From DQG towards DQG+T1+T2, one inequality at a time: triplet SiNSi⁻ with Si1–N at 3.3 Å, (8e, 8o)

The model geometry, chosen for the triplet, is linear, with these bond lengths in Å: each Si–N 1.66. From there Si1–N is set to 3.3 Å, the pieces moving rigidly. H is the Coulomb Hamiltonian of 8 electrons in the 8 natural orbitals of a ³A₂ CASSCF/cc-pVDZ solution, with 14 inner orbitals (10 a₁, 2 b₁, 2 b₂) kept full. This finite model is defined by its integrals in double precision, and its lower bounds say nothing about the continuum.

Orbitals (C2v labels; main atomic weights):
1 (a₁): σ(Si2–N); N 2p 62%, Si2 3p 28%
2 (b₁), 3 (b₂): π(Si2–N); N 2p 59%, Si2 3p 40%
4 (b₁), 5 (b₂): Si1 3pπ
6 (b₁), 7 (b₂): π*(Si2–N); Si2 3p 57%, N 2p 40%
8 (a₁): σ*(Si2–N); Si2 3p 43%, N 2p 21%

The determinant Φ with occupations |22211000⟩ and unpaired spins up lies at −632.1650 hartree. E is H's lowest triplet eigenvalue, in millihartree (mEh) from there, and −E will be called the correlation energy. Starting from the DQG lower bound, how much does each short violated inequality of type T1 or T2 buy?

Energy bounds are rounded outwards (lower ones down, upper ones up). The gaps and percentages that follow come from the printed numbers.

⟨H⟩ is linear in the one- and two-electron density matrices (the moments), so its minimum under conditions that every state obeys is a lower bound, here certified in interval arithmetic. The minimizing moments are called the optimum. With annihilators a, occupations n = a†a and their total N, ⟨B†B⟩ ≥ 0 for any linear combination B of monomials aa (D), a†a† (Q) or a†a (G). For aaa (T1) or a†aa (T2), the three-electron terms cancel in ⟨B†B + BB†⟩ ≥ 0. With S_z = S = 1, the sum rules are ⟨X(N↑ − 5)⟩ = ⟨X(N↓ − 3)⟩ = ⟨XS₊⟩ = 0 for X = 1 or a†a.

Full CI (604 ³A₂ functions) gives a state Ψ with the leading weights |22211000⟩ 0.895, |21111110⟩ 0.025, |20211200⟩ 0.024, |22011020⟩ 0.024, |11211101⟩ 0.0094, |12111011⟩ 0.0094 and occupations 1.966, 1.905, 1.905, 1.000, 1.000, 0.095, 0.095, 0.034. Ψ proves E ≤ −132.873 and is numerically exact, so a lower bound's gap to that is its own slack. DQG gives E ≥ −139.02, a gap of 4.6% of the correlation energy, and DQG+T1+T2 gives E ≥ −134.163 (0.97%, in 11 s). Each step below finds a few monomials that expose a violation in the last optimum, imposes the condition on all their combinations (a small block of its matrix), and minimizes again. Progress is given as a share of the way from DQG to DQG+T1+T2. Moments are uncertified, and those of the DQG optimum include the occupations 1.963, 1.892, 1.892, 1.000, 1.000, 0.108, 0.108, 0.037.

Step 1. The optimum violates T1 on orbitals 1 [σ(Si2–N)], 2 [π(Si2–N)], 6 [π*(Si2–N)] and 8 [σ*(Si2–N)]. Take B₁ = a₆↓a₁↓a₁↑ and B₂ = a₈↓a₂↑a₁↓ (braces are anticommutators).
rounded mean of | Ψ | DQG
{B₁†, B₁} = n₁↑n₁↓n₆↓ + (1−n₁↑)(1−n₁↓)(1−n₆↓) = 1 − n₁↑ − n₁↓ − n₆↓ + n₁↑n₁↓ + n₁↑n₆↓ + n₁↓n₆↓ | 0.0452 | 0.0544
{B₂†, B₂} = n₁↓n₂↑n₈↓ + (1−n₁↓)(1−n₂↑)(1−n₈↓) | 0.0019 | −0.0001
{B₁†, B₂} = −[n₁↓ + (1−n₁↓)]a†₁↑a†₆↓a₈↓a₂↑ = −a†₁↑a†₆↓a₈↓a₂↑ | 0.0065 | 0.0078
The last column's −0.0001 for B₂ is already impossible, and the cross term makes it worse. For B = B₁ − 5B₂, ⟨B†B + BB†⟩ = 0.0544 − 25×0.0001 − 10×0.0078 = −0.0261, against 0.0277 in Ψ. Then E ≥ −139.01, up by 0.01, and 0.2% of the way.

Step 2. The optimum violates T1 on orbitals 1 [σ(Si2–N)], 3 [π(Si2–N)], 7 [π*(Si2–N)] and 8 [σ*(Si2–N)]. Take B₁ = a₇↑a₁↓a₁↑ and B₂ = a₈↑a₃↓a₁↑.
rounded mean of | Ψ | after step 1
{B₁†, B₁} = n₁↑n₁↓n₇↑ + (1−n₁↑)(1−n₁↓)(1−n₇↑) = 1 − n₁↑ − n₁↓ − n₇↑ + n₁↑n₁↓ + n₁↑n₇↑ + n₁↓n₇↑ | 0.0452 | 0.0541
{B₂†, B₂} = n₁↑n₃↓n₈↑ + (1−n₁↑)(1−n₃↓)(1−n₈↑) | 0.0019 | 0.0000
{B₁†, B₂} = [n₁↑ + (1−n₁↑)]a†₁↓a†₇↑a₈↑a₃↓ = a†₁↓a†₇↑a₈↑a₃↓ | 0.0065 | 0.0077
In the last column B₂ has a mean square of about zero, which by Cauchy–Schwarz leaves no room for such a cross term. For B = B₁ − 5B₂, ⟨B†B + BB†⟩ = 0.0541 + 25×0.0000 − 10×0.0077 = −0.0229, against 0.0277 in Ψ. Then E ≥ −139.01, with no visible gain.

Step 3. The optimum violates T1 on orbitals 1 [σ(Si2–N)], 3 [π(Si2–N)], 7 [π*(Si2–N)] and 8 [σ*(Si2–N)]. Take B₁ = a₇↓a₁↓a₁↑ and B₂ = a₈↓a₃↑a₁↓.
rounded mean of | Ψ | after step 2
{B₁†, B₁} = n₁↑n₁↓n₇↓ + (1−n₁↑)(1−n₁↓)(1−n₇↓) = 1 − n₁↑ − n₁↓ − n₇↓ + n₁↑n₁↓ + n₁↑n₇↓ + n₁↓n₇↓ | 0.0452 | 0.0542
{B₂†, B₂} = n₁↓n₃↑n₈↓ + (1−n₁↓)(1−n₃↑)(1−n₈↓) | 0.0019 | −0.0002
{B₁†, B₂} = −[n₁↓ + (1−n₁↓)]a†₁↑a†₇↓a₈↓a₃↑ = −a†₁↑a†₇↓a₈↓a₃↑ | −0.0065 | −0.0079
The last column's −0.0002 for B₂ is already impossible, and the cross term makes it worse. For B = B₁ + 5B₂, ⟨B†B + BB†⟩ = 0.0542 − 25×0.0002 − 10×0.0079 = −0.0298, against 0.0277 in Ψ. Then E ≥ −139.01, with no visible gain.

Step 4. The optimum violates T1 on orbitals 2, 3 [π(Si2–N)] and 6, 7 [π*(Si2–N)]. Take B₁ = a₇↓a₆↓a₂↑, B₂ = a₇↑a₆↓a₂↓ and B₃ = a₇↓a₃↓a₃↑, with {B₂†, B₃} = 0.
rounded mean of | Ψ | after step 3
{B₁†, B₁} = n₂↑n₆↓n₇↓ + (1−n₂↑)(1−n₆↓)(1−n₇↓) = 1 − n₂↑ − n₆↓ − n₇↓ + n₂↑n₆↓ + n₂↑n₇↓ + n₆↓n₇↓ | 0.0099 | 0.0066
{B₂†, B₂} = n₂↓n₆↓n₇↑ + (1−n₂↓)(1−n₆↓)(1−n₇↑) | 0.0045 | 0.0064
{B₃†, B₃} = n₃↑n₃↓n₇↓ + (1−n₃↑)(1−n₃↓)(1−n₇↓) | 0.0012 | 0.0004
{B₁†, B₂} = [n₆↓ + (1−n₆↓)]a†₂↑a†₇↓a₇↑a₂↓ = a†₂↑a†₇↓a₇↑a₂↓ | 0.0043 | 0.0068
{B₁†, B₃} = [n₇↓ + (1−n₇↓)]a†₂↑a†₆↓a₃↓a₃↑ = a†₂↑a†₆↓a₃↓a₃↑ | 0.0000 | 0.0026
For B = B₁ − B₂ − B₃, the last column gives ⟨B†B + BB†⟩ = 0.0066 + 0.0064 + 0.0004 − 2×0.0068 − 2×0.0026 = −0.0054, against 0.0070 in Ψ. Then E ≥ −139.00, up by 0.01, and 0.4% of the way.

Step 5. The optimum violates T2 on orbitals 2, 3 [π(Si2–N)] and 6, 7 [π*(Si2–N)]. Take B₁ = a†₆↓a₇↓a₇↑ and B₂ = a†₂↓a₇↑a₃↓.
rounded mean of | Ψ | after step 4
{B₁†, B₁} = (1−n₆↓)n₇↑n₇↓ + n₆↓(1−n₇↑)(1−n₇↓) = n₆↓ − n₆↓n₇↑ − n₆↓n₇↓ + n₇↑n₇↓ | 0.0555 | 0.0665
{B₂†, B₂} = (1−n₂↓)n₃↓n₇↑ + n₂↓(1−n₃↓)(1−n₇↑) | 0.0231 | 0.0234
{B₁†, B₂} = −[n₇↑ + (1−n₇↑)]a†₂↓a†₇↓a₆↓a₃↓ = −a†₂↓a†₇↓a₆↓a₃↓ | −0.0338 | −0.0410
In the last column the cross term's size exceeds the Cauchy–Schwarz limit √(0.0665×0.0234) = 0.0394. For B = 2B₁ + 3B₂, ⟨B†B + BB†⟩ = 4×0.0665 + 9×0.0234 − 12×0.0410 = −0.0154, against 0.0243 in Ψ. Then E ≥ −139.00, with no visible gain.

Step 6. The optimum violates T2 on orbitals 2, 3 [π(Si2–N)] and 6, 7 [π*(Si2–N)]. Take B₁ = a†₆↓a₇↓a₇↑ and B₂ = a†₂↑a₇↑a₃↑.
rounded mean of | Ψ | after step 5
{B₁†, B₁} = (1−n₆↓)n₇↑n₇↓ + n₆↓(1−n₇↑)(1−n₇↓) = n₆↓ − n₆↓n₇↑ − n₆↓n₇↓ + n₇↑n₇↓ | 0.0555 | 0.0664
{B₂†, B₂} = (1−n₂↑)n₃↑n₇↑ + n₂↑(1−n₃↑)(1−n₇↑) | 0.0053 | 0.0048
{B₁†, B₂} = −[n₇↑ + (1−n₇↑)]a†₂↑a†₇↓a₆↓a₃↑ = −a†₂↑a†₇↓a₆↓a₃↑ | −0.0140 | −0.0200
In the last column the cross term's size exceeds the Cauchy–Schwarz limit √(0.0664×0.0048) = 0.0179. For B = B₁ + 3B₂, ⟨B†B + BB†⟩ = 0.0664 + 9×0.0048 − 6×0.0200 = −0.0104, against 0.0192 in Ψ. Then E ≥ −139.00, with no visible gain.

Step 7. The optimum violates T1 on orbitals 2, 3 [π(Si2–N)] and 6, 7 [π*(Si2–N)]. Take B₁ = a₇↓a₇↑a₂↓ and B₂ = a₇↓a₆↓a₃↑.
rounded mean of | Ψ | after step 6
{B₁†, B₁} = n₂↓n₇↑n₇↓ + (1−n₂↓)(1−n₇↑)(1−n₇↓) = 1 − n₂↓ − n₇↑ − n₇↓ + n₂↓n₇↑ + n₂↓n₇↓ + n₇↑n₇↓ | 0.0547 | 0.0659
{B₂†, B₂} = n₃↑n₆↓n₇↓ + (1−n₃↑)(1−n₆↓)(1−n₇↓) | 0.0099 | 0.0058
{B₁†, B₂} = [n₇↓ + (1−n₇↓)]a†₂↓a†₇↑a₆↓a₃↑ = a†₂↓a†₇↑a₆↓a₃↑ | 0.0197 | 0.0219
In the last column the cross term's size exceeds the Cauchy–Schwarz limit √(0.0659×0.0058) = 0.0196. For B = B₁ − 3B₂, ⟨B†B + BB†⟩ = 0.0659 + 9×0.0058 − 6×0.0219 = −0.0133, against 0.0256 in Ψ. Then E ≥ −139.00, with no visible gain.

Step 8. The optimum violates T1 on orbitals 2, 3 [π(Si2–N)] and 6, 7 [π*(Si2–N)]. Take B₁ = a₇↓a₆↓a₂↑ and B₂ = a₇↓a₇↑a₃↓.
rounded mean of | Ψ | after step 7
{B₁†, B₁} = n₂↑n₆↓n₇↓ + (1−n₂↑)(1−n₆↓)(1−n₇↓) = 1 − n₂↑ − n₆↓ − n₇↓ + n₂↑n₆↓ + n₂↑n₇↓ + n₆↓n₇↓ | 0.0099 | 0.0071
{B₂†, B₂} = n₃↓n₇↑n₇↓ + (1−n₃↓)(1−n₇↑)(1−n₇↓) | 0.0012 | −0.0002
{B₁†, B₂} = [n₇↓ + (1−n₇↓)]a†₂↑a†₆↓a₇↑a₃↓ = a†₂↑a†₆↓a₇↑a₃↓ | −0.0020 | −0.0029
The last column's −0.0002 for B₂ is already impossible, and the cross term makes it worse. For B = B₁ + 2B₂, ⟨B†B + BB†⟩ = 0.0071 − 4×0.0002 − 4×0.0029 = −0.0053, against 0.0067 in Ψ. Then E ≥ −138.99, up by 0.01, and 0.6% of the way.

Some later steps, taken in the same way:
step | type | the block's lowest eigenvalue | E ≥ | of the way | gap over −E
10 | T1 | −0.0010 | −138.98 | 0.8% | 4.6%
15 | T1 | −0.0011 | −138.93 | 1.9% | 4.6%
20 | T1 | −0.0012 | −138.88 | 2.9% | 4.5%
30 | T1 | −0.00060 | −138.74 | 5.8% | 4.4%
40 | T1 | −0.00054 | −138.63 | 8.0% | 4.3%

At step 10, withdrawing the block of step 1, 2, 3, 4, 5, 6, 7 or 8 would cost under 0.01, under 0.01, under 0.01, 0.02, under 0.01, under 0.01, under 0.01 or 0.01 mEh. After step 40, the whole matrices still have an eigenvalue of −0.0031 in T1 and −0.0053 in T2.